Quantum bond vibrations in the dianion of fluorenyl, C₁₃H₉²⁻

In a Su–Schrieffer–Heeger model without Coulomb terms, 15 π electrons in all, each of spin ½, move on 13 carbon atoms, bonded along 1–2–3–4–5–6–1, 4–13–8–9–10–11–12–13, 5–7–8. The one-electron matrix h has −t on each of the 15 bonds, and each t is the coordinate of its own untruncated oscillator, with the potential (t − 1)²/κ and the quantum ω. In units of an unstrained bond's hopping, κ = 1 and ω = 0.05. Enclose the ground energy E, counted from the free oscillators' zero-point energy.

Bounds are rounded outwards (lower ones down, upper ones up), and both terms of a bond's energy are rounded so as to lower it. The tables' gaps come from the printed numbers.

At t = 1, det(x + h) = (x − 1)(x + 1)(x² − 2)(x⁴ + x³ − 5x² − 3x + 4)(x⁵ − x⁴ − 6x³ + 4x² + 5x − 1). The occupied Hückel levels are −2.469, −1.891, −1.414, −1.293, −1.000, −0.705, −0.181, 0.812, the last singly, which give −17.094. A Lewis structure that doubles 2–3, 4–13, 5–6, 7–8, 9–10, at t = 2, gives E ≤ −5·3 = −15.

At any geometry the electrons' energy is at least −tr|X| + 2μ, with X = h − μ, and tr|X| ≤ tr(A + XA⁻¹X)/2 for every matrix A > 0. That is quadratic in the t's, so H lies above a set of softened harmonic oscillators. For μ = 0 and a diagonal A, each atom adds −A/2. A bond gains −ct², with c the mean of 1/A on its two atoms, and its ground energy is −c/(1 − κc) + (ω/2)(√(1 − κc) − 1).
A = 2.5, as in McClelland's bound, gives E ≥ −13·1.25 − 15(0.6667 + 0.0057) = −26.336. Better, take A = 2.4 on the nine atoms with two bonds and 2.8 on the four atoms with three bonds:
six bonds of type 2–2: c = 5/12, 1 − κc = 7/12, energy −0.7143 − 0.006
six bonds of type 2–3: c = 65/168, 1 − κc = 103/168, energy −0.6311 − 0.0055
three bonds of type 3–3: c = 5/14, 1 − κc = 9/14, energy −0.5556 − 0.005
So E ≥ −(9·2.4 + 4·2.8)/2 − 6·0.7203 − 6·0.6366 − 3·0.5606 = −26.2232.

From above, relaxing the bonds to t = 1 + κp, with p the bond order, moves the levels to −3.80, −3.01, −2.30, −2.02, −1.63, −1.01, −0.34, 1.25, at an elastic cost of 4.951. From the unrounded levels, that determinant gives E ≤ −22.035, and mixing in states with one phonon and one electron–hole pair gives E ≤ −22.076 (40 ms). The tables give upper minus lower bound relative to the upper bound's gain over Hückel, here 4.982. The choice A = |X|, with μ at the Fermi level, makes the inequality exact at one geometry, but here μ lies on the half-filled level, so |X| is singular. The first two rows are worked above, and the last bound is a separate certificate with a full matrix A.
A | E ≥ | gap
a number | −26.336 | 86%
by number of bonds | −26.2232 | 83%
optimized (0.1 s) | −22.451 | 7.5%

The optimized A leaves frequencies of 0.08, 0.08, 0.32, 0.33, 0.34, 0.40, 0.45, 0.48, 0.60, 0.64, 0.65, 0.65, 0.70, 0.71, 0.74 times ω. Against the determinant it loses 0.416, 53% of that in the potential's minimum and 47% in zero-point energy, while the phonon admixture gains 0.041. Uncertified:
bonds | relaxed t | mean t in the lower bound
1–2, 10–11 | 1.61 | 1.59
1–6, 9–10 | 1.60 | 1.64
2–3, 11–12 | 1.70 | 1.67
3–4, 12–13 | 1.45 | 1.48
4–5, 8–13 | 1.47 | 1.48
4–13 | 1.58 | 1.54
5–6, 8–9 | 1.57 | 1.51
5–7, 7–8 | 1.57 | 1.57

one change | range of relaxed t | E ≥, optimized A | E ≤ | gap
ω = 0.03 | as above | −22.372 | −22.060 | 6.3%
ω = 0.3 | as above | −23.274 | −22.236 | 20%
ω = 0.5 | as above | −23.812 | −22.337 | 28%
ω = 1 | as above | −24.991 | −22.536 | 45%
κ = 0.1 | 1.05 to 1.07 | −17.662 | −17.593 | 14%
κ = 0.2 | 1.10 to 1.14 | −18.200 | −18.092 | 11%
κ = 0.3 | 1.14 to 1.20 | −18.732 | −18.591 | 9.4%
κ = 1.2 | 1.54 to 1.85 | −23.529 | −23.071 | 7.7%
κ = 1.5 | 1.66 to 2.07 | −25.165 | −24.564 | 8.0%